Vibrational levels v = 0 to 7 of ²⁷Al²⁸Si⁻

The ³Π state of ²⁷Al²⁸Si⁻, not rotating and with electron spin ignored, is modelled in cm⁻¹ on the whole line by

H = −2.406 d²/dx² + V, V = 19220y² + 1000y³ − 500y⁴ − 700y⁵ + 1000y⁶, y = 1 − e⁻ˣ < 1.

Here x = 1.4(r − 2.338) for a bond length r in Å, and the reduced mass 13.735 u gives the kinetic coefficient K = 2.406. V was fitted to CCSD(T)/def2-TZVPPD energies from 2.06 to 2.75 Å (rms error 0.6 cm⁻¹ about its unrounded minimum) and made to keep a single well outside that range; the rounded numbers define H.

Enclose the eigenvalues E₀ < … < E₇. Could a single Morse curve have these 8 levels? All claims are about this model, not about experiment.

Bounds, including derived ones and any figure marked "at least", are rounded outwards (lower ones down, upper ones up). Unless stated otherwise, widths and differences come from the printed numbers.

A lower bound on E₇ from a trial function needs one on E₈ first. The Morse curve M = 19040(y + 0.005)² − 25 lies under V, since V − M ≈ 24.52 − 190.4y + 180y² + 1000y³ − 500y⁴ − 700y⁵ + 1000y⁶ is never negative for y ≤ 1 (Sturm's theorem). Its levels, 430.2069(v + ½) − 2.406(v + ½)² − 25, are lower bounds by the min–max principle: E₀ ≥ 189.5, E₁ ≥ 614.8, E₂ ≥ 1035.4, E₃ ≥ 1451.2, E₄ ≥ 1862.2, E₅ ≥ 2268.3, E₆ ≥ 2669.6, E₇ ≥ 3066.2 and E₈ ≥ 3457.9.

As trial functions take φ_v = exp(−(89 − v)x − 89.3e⁻ˣ) L_v^(178 − 2v)(178.6e⁻ˣ), with L a Laguerre polynomial. They are the eigenfunctions of a Morse curve close to 19187(y + 0.00224)², and their mean energies ε and variances σ² are rational. Kato's inequalities, ε − σ²/(β − ε) ≤ E_v ≤ ε + σ²/(ε − α) for E_(v−1) ≤ α < ε < β ≤ E_(v+1), pass each level's best bound so far to its neighbour. Going down, the first step is 3095.5062 − 147.78/(3457.9 − 3095.5062) for E₇. Going up from E₀ ≤ 214.488, the first step is 639.8865 + 61.649/425.3985 for E₁.

v | ε | σ² | lower | upper
0 | 214.4880 | 27.90 | 214.422 | 214.488
1 | 639.8865 | 61.649 | 639.739 | 640.032
2 | 1060.6713 | 63.490 | 1060.518 | 1060.823
3 | 1476.8458 | 52.520 | 1476.718 | 1476.973
4 | 1888.4135 | 44.286 | 1888.304 | 1888.522
5 | 2295.3776 | 51.253 | 2295.250 | 2295.504
6 | 2697.7409 | 83.235 | 2697.531 | 2697.948
7 | 3095.5062 | 147.78 | 3095.098 | 3095.878

Lehmann's method uses all functions at once: if (H − λ)(H − 3457.9) is negative on a j-dimensional space, at least j levels lie between λ and 3457.9, and as at most 8 lie below that, E_(8−j) > λ. Take exp(−(82 + k)x − 89.3e⁻ˣ) for k = 0, …, N − 1, which span φ₀ to φ₇ at N = 8. With Ritz values from above, the widths for some of the levels, in parts per million of the fundamental (425.4 cm⁻¹), are as follows. The first row is the table above, and the others are taken before rounding. Only the first row's time includes optimizing the exponents.

functions | E₀ | E₁ | E₃ | E₅ | E₆ | E₇ | time
one each | 160 | 690 | 600 | 600 | 980 | 1800 | 700 ms
N = 8 | <0.001 | <0.001 | 1.2 | 74 | 170 | 730 | 7 ms
N = 12 | <0.001 | <0.001 | <0.001 | 0.0012 | 0.018 | 0.14 | 10 ms
N = 16 | <0.001 | <0.001 | <0.001 | <0.001 | <0.001 | <0.001 | 20 ms

For v = 2, 3 and 4, ε is provably below E_v (by up to 0.016), so the mean alone would have been a false upper bound. The best of these enclosures for ²⁷Al²⁸Si⁻, rounded outwards, are:

v | E_v | E_v − 2E_(v−1) + E_(v−2)
0 | [214.42455, 214.42456] | –
1 | [639.87202, 639.87203] | –
2 | [1060.68222, 1060.68223] | [−4.63729, −4.63725]
3 | [1476.86212, 1476.86213] | [−4.63032, −4.63028]
4 | [1888.41816, 1888.41817] | [−4.62388, −4.62384]
5 | [2295.35623, 2295.35624] | [−4.61799, −4.61795]
6 | [2697.68173, 2697.68174] | [−4.61259, −4.61255]
7 | [3095.39956, 3095.39957] | [−4.60769, −4.60765]

A Morse spectrum has equal second differences, so these levels are not one. Extrapolating it from the lowest three gives 21E₂ − 35E₁ + 15E₀ for v = 7. That lies in [3095.17382, 3095.17453], and is too low by at least 0.22 cm⁻¹.

Gaps and ratios use the printed bounds unless stated. Intermediate decimals and uncertified values are each rounded from full precision.